Cutting planes from counting electrons and coupling spins: 8 electrons in 6 orbitals of VN²⁺ at 3.70 Å

VN²⁺, with its nuclei 3.70 Å apart along z. We keep 8 electrons in 6 localized RHF/def2-TZVP orbitals, and freeze the other 20. Filled in the mean field: 1 = s(N), 2 = pz(N), 3 = dyz(V), 4 = dxz(V). Empty: 5 = px(N), 6 = py(N).

H = Σ h_pq E_pq + ½ Σ (pq|rs)(E_pq E_rs − δ_qr E_ps), where E_pq = a_p†a_q + b_p†b_q, and a and b annihilate up and down electrons. Our bounds are for this finite model, defined by these rounded integrals, with h_pq = h_qp, (pq|rs) = (qp|rs) = (rs|pq) and all others zero. All energies are in millihartree.
h11 = −4210, h22 = −3769, h33 = −3121, h44 = −3121, h55 = −3690, h66 = −3690, h12 = 57, h36 = −94, h45 = −94
(11|11) = 722, (11|22) = 712, (11|33) = 164, (11|44) = 164, (11|55) = 678, (11|66) = 678, (22|22) = 755, (22|33) = 165, (22|44) = 165, (22|55) = 649, (22|66) = 649, (33|33) = 628, (33|44) = 581, (33|55) = 177, (33|66) = 181, (44|44) = 628, (44|55) = 181, (44|66) = 177, (55|55) = 688, (55|66) = 620, (66|66) = 688
(12|12) = 147, (13|13) = 5, (14|14) = 5, (15|15) = 137, (16|16) = 137, (23|23) = 1, (24|24) = 1, (25|25) = 37, (26|26) = 37, (34|34) = 23, (35|35) = 2, (36|36) = 38, (45|45) = 38, (46|46) = 2, (56|56) = 34
(11|12) = −4, (11|36) = 98, (11|45) = 98, (22|12) = 7, (22|36) = 92, (22|45) = 92, (33|12) = −15, (33|36) = −92, (33|45) = −84, (44|12) = −15, (44|36) = −84, (44|45) = −92, (55|12) = 3, (55|36) = 84, (55|45) = 97, (66|12) = 3, (66|36) = 97, (66|45) = 84
(12|36) = 3, (12|45) = 3, (13|16) = 25, (14|15) = 25, (15|25) = 3, (16|26) = 3, (23|26) = 7, (24|25) = 7, (34|35) = −4, (34|46) = −4, (34|56) = 2, (35|46) = 2, (35|56) = 6, (36|45) = 33, (46|56) = 6

How far can a lower bound on the energy E of the lowest singlet be raised by linear inequalities that can be derived by hand, with no new matrix conditions? The variational 2-RDM (two-electron reduced density matrix) lower bound, or bootstrap, is a semidefinite program. Its unknowns are the one- and two-body moments (expectation values), and it minimizes ⟨H⟩ under conditions that the true state meets. The moments that it finds, the minimizer, need not be those of any state. They can be taken real, and averaged over spin rotations and the changes of orbitals' signs that leave H unchanged. We start with the sum rules ⟨N⟩ = 8, ⟨E_pq N⟩ = 8⟨E_pq⟩ and ⟨S²⟩ = 0, and with ⟨O†O⟩ ≥ 0 for every O that removes two electrons (the P condition), adds two (Q) or moves one (G). At each step we try several further conditions, and keep the cheapest that gains at least half as much as the best.

For orbital 1, say, α1 = a1†a1, β1 = b1†b1, α1′ = 1 − α1, n1 = E11, q1 = n1 − 1, S1 is its spin, and z1 and s1 project on zero and single occupation. A configuration lists the number of electrons in each orbital. The upper bound comes from a trial state, here an equal mixture of the two degenerate lowest singlet eigenvectors, at −18384.736. Its main configurations, with their weights rounded down, are 212111 37.2%, 211211 37.2%, 211220 3.4%, 212102 3.4%, 212210 3.4%, 212201 3.4%. Numbers are computed in floating point unless they are called proved. Proved bounds are rounded outwards. Unproved energies and gains can be off by 1 in their last digit, as we round them so that they add up. Working uses the printed numbers, an expectation value given without working uses the unrounded moments, and a 0 may be a small number rounded.

Step 1. P, Q and G give −18387.697, which leaves a gap of 2.961. We show a few of the moments, rounded, in units of 10⁻⁴. We mostly pick ones that differ a lot from the trial state's, or that a test below depends on.
moment | meaning | trial state | minimizer
s2 | pz(N) singly occupied | 9989 | 2227
q2q5 | excess electrons in pz(N) times excess electrons in px(N) | 0 | −5445
q2q6 | excess electrons in pz(N) times excess electrons in py(N) | 0 | −5445
S2·S3 | spin correlation of pz(N) and dyz(V) | −3466 | −1521
S5·S6 | spin correlation of px(N) and py(N) | −5592 | −1871
E63 | an electron from dyz(V) to py(N) | −490 | 383
E52² | a pair from pz(N) to px(N) | 0 | −4394
Against the trial state, the minimizer changes the terms of H that move no electrons by +73.90. Among the others, it saves most on moving an electron from dyz(V) to py(N) (−25.74), then an electron from dxz(V) to px(N) (−25.74), then a pair from pz(N) to px(N) (−16.26).

To find the numbered tests, we scan thousands of simple inequalities at the minimizer, and pick a few that it breaks, favouring short ones with a large estimated gain.

(1) W = 3 S2·S4 + 2 S2·S3 vanishes unless pz(N) has an unpaired electron. If only orbital 4 has one too, W ≥ −9/4, and if only 3 has, W ≥ −3/2. If both have, W is 5/4 in the quartet and −5/4 ± ½√7 in the doublets. So, rounding down, W ≥ −(21/8) s2.
⟨(21/8) s2 + 3 S2·S4 + 2 S2·S3⟩ = (21/8)(2227) + 3(−1521) + 2(−1521) ≈ −1759, which is impossible. The trial state gives 8895. Mixing in 1759/10654 ≈ 17% of the trial state would repair it, so alone it can close at most that much of the gap.

(2) X = α2 + β5 + β6 − 1 takes integer values, so X(X − 1) ≥ 0.
⟨½X(X − 1)⟩ = ⟨1 − α2 − β5 − β6 + α2β5 + α2β6 + β5β6⟩ = 10000 − 4435 − 5069 − 5069 + 662 + 662 + 2503 = −746, which is impossible. The trial state gives 516. So alone it can close at most 746/1262 ≈ 59% of the gap.

(3) Let F be the part of H on pz(N), px(N) and py(N), with the mean field of electrons outside (2 in orbital 1, 2 in orbital 3, 2 in orbital 4), which makes h22 = −1834, h55 = −1795, h66 = −1795, h25 = 0, h26 = 0 and h56 = 0.
Diagonalizing it for each number of electrons and spin that can occur there, and rounding down to eighths, shows that F is at least: (0, 0) 0, (1, ½) −1834, (2, 0) −2947.5, (2, 1) −3017, (3, ½) −3512.125, (3, 3/2) −3614, (4, 0) −3410.125, (4, 1) −3452, (5, ½) −2704, (6, 0) −1261.
With X = n2 + n5 + n6 − 3 and T = S2 + S5 + S6, it follows that F ≥ L = −3483.125 − 231 X + 304 X² − 39 T². This is a subsystem constraint.
As plain numbers, the minimizer has ⟨F⟩ = −3403.58, ⟨X⟩ = −0.0853, ⟨X²⟩ = 0.2949 and ⟨T²⟩ = 0.6302, so ⟨F − L⟩ = −3403.58 + 3483.125 + 231(−0.0853) − 304(0.2949) + 39(0.6302) ≈ −5.23, which is impossible. The trial state gives 5.57. So alone it can close at most 5.23/10.8 ≈ 48% of the gap.

A condition's cost is its number of Lagrange multipliers: one for an equation or inequality, and r(r + 1)/2 for each spin block with r rows, which makes 2034 for P, Q and G. Its gain is the rise in the bound when we add it and solve again.
condition | cost | gain
(1) alone | 1 | 0.102
(2) alone | 1 | 0.391
(3) alone | 1 | 0.323
(2) for every choice of orbitals | 60 | 0.391
(1) for every choice of orbitals | 120 | 0.258
We keep (2) alone, and the gap falls to 2.570.

Step 2. The unit is now 10⁻⁵.
moment | meaning | trial state | minimizer
s2 | pz(N) singly occupied | 99894 | 35769
z1 | s(N) empty | 13 | 175
S1·S6 | spin correlation of s(N) and py(N) | −1 | 89
S5·S6 | spin correlation of px(N) and py(N) | −55923 | −19253
E63 | an electron from dyz(V) to py(N) | −4896 | 4820

(4) X = α1′ + α4′ − β1′ takes integer values, so X(X − 1) ≥ 0.
⟨½X(X − 1)⟩ = ⟨β1′ − α1′β1′ + α1′α4′ − β1′α4′⟩ = 243 − 175 + 2 − 91 = −21, which is impossible. The trial state gives 27. So alone it can close at most 21/48 ≈ 44% of the gap.

(5) The spin of py(N) can couple to s(N) only while that holds one electron, and S1·S6 is −¾ in a singlet and ¼ in a triplet. So S1·S6 ≤ ¼ s1.
⟨¼ s1 − S1·S6⟩ = ¼(135) − 89 ≈ −55, which is impossible. The trial state gives 27.3. So alone it can close at most 55/82.3 ≈ 67% of the gap.

(6) The spin of s(N) can't pair fully with dyz(V) and dxz(V) at once. They have spin j ≤ 1, and its product with a spin ½ is at least −(j + 1)/2. So S1·(S3 + S4) ≥ −s1.
⟨s1 + S1·S3 + S1·S4⟩ = 135 + (−133) + (−133) = −131, which is impossible. The trial state gives 28. So alone it can close at most 131/159 ≈ 82% of the gap.

A triangle inequality says that the probabilities of an occupation pattern on three spin orbitals and of its opposite have a nonnegative sum.
condition | cost | gain
(4) alone | 1 | 0.003
(5) alone | 1 | 0.055
(6) alone | 1 | 0.171
(3) alone | 1 | 0.223
(4), (5) and (6) | 3 | 0.172
(4) for every choice of orbitals | 30 | 0.036
(5) for every choice of orbitals | 30 | 0.144
(6) for every choice of orbitals | 60 | 0.171
(1) for every choice of orbitals | 120 | 0.157
all triangle inequalities | 440 | 0.037
We keep (3) alone, and the gap falls to 2.347.

Step 3. The unit is now 10⁻⁴.
moment | meaning | trial state | minimizer
s2 | pz(N) singly occupied | 9989 | 4188
z1 | s(N) empty | 1 | 18
S1·S5 | spin correlation of s(N) and px(N) | 0 | 9
S5·S6 | spin correlation of px(N) and py(N) | −5592 | −2001
E63 | an electron from dyz(V) to py(N) | −490 | 378

(7) The spin of px(N) can couple to s(N) only while that holds one electron. So S1·S5 ≤ ¼ s1.
⟨¼ s1 − S1·S5⟩ = ¼(14) − 9 = −5.5, which is impossible. The trial state gives 2.7. So alone it can close at most 5.5/8.2 ≈ 67% of the gap.

(8) The spin of s(N) can't pair fully with pz(N), dyz(V) and dxz(V) at once. They have spin j ≤ 3/2. So S1·(S2 + S3 + S4) ≥ −(5/4) s1.
⟨(5/4) s1 + S1·S2 + S1·S3 + S1·S4⟩ = (5/4)(14) + (−1) + (−14) + (−14) = −11.5, which is impossible. The trial state gives 5.5. So alone it can close at most 11.5/17 ≈ 68% of the gap.

(9) W = 3 S1·S4 + 2 S1·S3 vanishes unless s(N) has an unpaired electron. If only orbital 4 has one too, W ≥ −9/4, and if only 3 has, W ≥ −3/2. If both have, W is 5/4 in the quartet and −5/4 ± ½√7 in the doublets. So, rounding down, W ≥ −(21/8) s1.
⟨(21/8) s1 + 3 S1·S4 + 2 S1·S3⟩ = (21/8)(14) + 3(−14) + 2(−14) ≈ −33, which is impossible. The trial state gives 8.3. So alone it can close at most 33/41.3 ≈ 80% of the gap.

condition | cost | gain
(7) alone | 1 | 0.043
(8) alone | 1 | 0.110
(9) alone | 1 | 0.128
(7), (8) and (9) | 3 | 0.144
(4), (5) and (6) | 3 | 0.172
(7) for every choice of orbitals | 30 | 0.110
(6) for every choice of orbitals | 60 | 0.172
(9) for every choice of orbitals | 120 | 0.158
We keep (9) alone, and the gap falls to 2.219.

Step 4.
moment | meaning | trial state | minimizer
s2 | pz(N) singly occupied | 9989 | 4895
z1 | s(N) empty | 1 | 11
S1·S3 | spin correlation of s(N) and dyz(V) | −4 | −16
S5·S6 | spin correlation of px(N) and py(N) | −5592 | −2364
E63 | an electron from dyz(V) to py(N) | −490 | 319
Against the trial state, the minimizer changes the terms of H that move no electrons by +65.19. Among the others, it saves most on moving an electron from dyz(V) to py(N) (−29.49), then an electron from dxz(V) to px(N) (−27.23), then a pair from pz(N) to py(N) (−10.63).

(10) The spin of s(N) can't pair fully with pz(N) and dyz(V) at once. They have spin j ≤ 1. So S1·(S2 + S3) ≥ −s1.
⟨s1 + S1·S2 + S1·S3⟩ = 15 + (−3) + (−16) = −4, which is impossible. The trial state gives 6.7. So alone it can close at most 4/10.7 ≈ 37% of the gap.

(11) W = S1·S3 − S1·S6 vanishes unless s(N) has an unpaired electron. If only orbital 3 has one too, W ≥ −¾, and if only 6 has, W ≥ −¼. If both have, W is 0 in the quartet and ±½√3 in the doublets. So, rounding down, W ≥ −⅞ s1.
⟨⅞ s1 + S1·S3 − S1·S6⟩ = ⅞(15) + (−16) − 5 ≈ −7.9, which is impossible. The trial state gives 5.5. So alone it can close at most 7.9/13.4 ≈ 59% of the gap.

condition | cost | gain
(10) alone | 1 | 0.008
(11) alone | 1 | 0.017
(4), (5) and (6) | 3 | 0.044
(10) for every choice of orbitals | 60 | 0.044
(6) for every choice of orbitals | 60 | 0.044
(11) for every choice of orbitals | 120 | 0.023
all triangle inequalities | 440 | 0.011
We keep (4), (5) and (6), and the gap falls to 2.175.

One more scan finds no promising inequality that differs much from the earlier tests, so we stop.

Erdahl's T1 condition is ⟨O†O + OO†⟩ ≥ 0 for any sum O of products of three annihilators. The three-body terms cancel. T2 is like T1, but for products of a creator followed by two annihilators. T2′ extends T2 by letting each of its two squares add its own single annihilators, on any of the same orbitals, to O.
These four additions cost 6, and close 27% of the gap. Leaving out each addition in turn would lose 0.292, 0.223, 0.000 and 0.044. So (9) could now be dropped. For comparison, P, Q and G would leave 1.527 with all of T1 at a cost of 2695, or 0.403 with all of T2′ at a cost of 30201. On top of all of T2′, our inequalities would add next to nothing.

For the conditions that we kept, the Lagrange multipliers write H as a constant plus terms with nonnegative expectation values (a sum-of-squares certificate, too long to print). Rounding them and the trial state, checking in exact arithmetic and rounding the result outwards proves −18386.911 ≤ E ≤ −18384.736.
Evaluating the certificate in the trial state shows where the remaining gap is, rounded so as to add up: 0.020 in P, 0.455 in Q, 0.971 in G, 0.258 in (2), 0.413 in (3) and 0.058 in (4), (5) and (6). The other condition has under 0.001.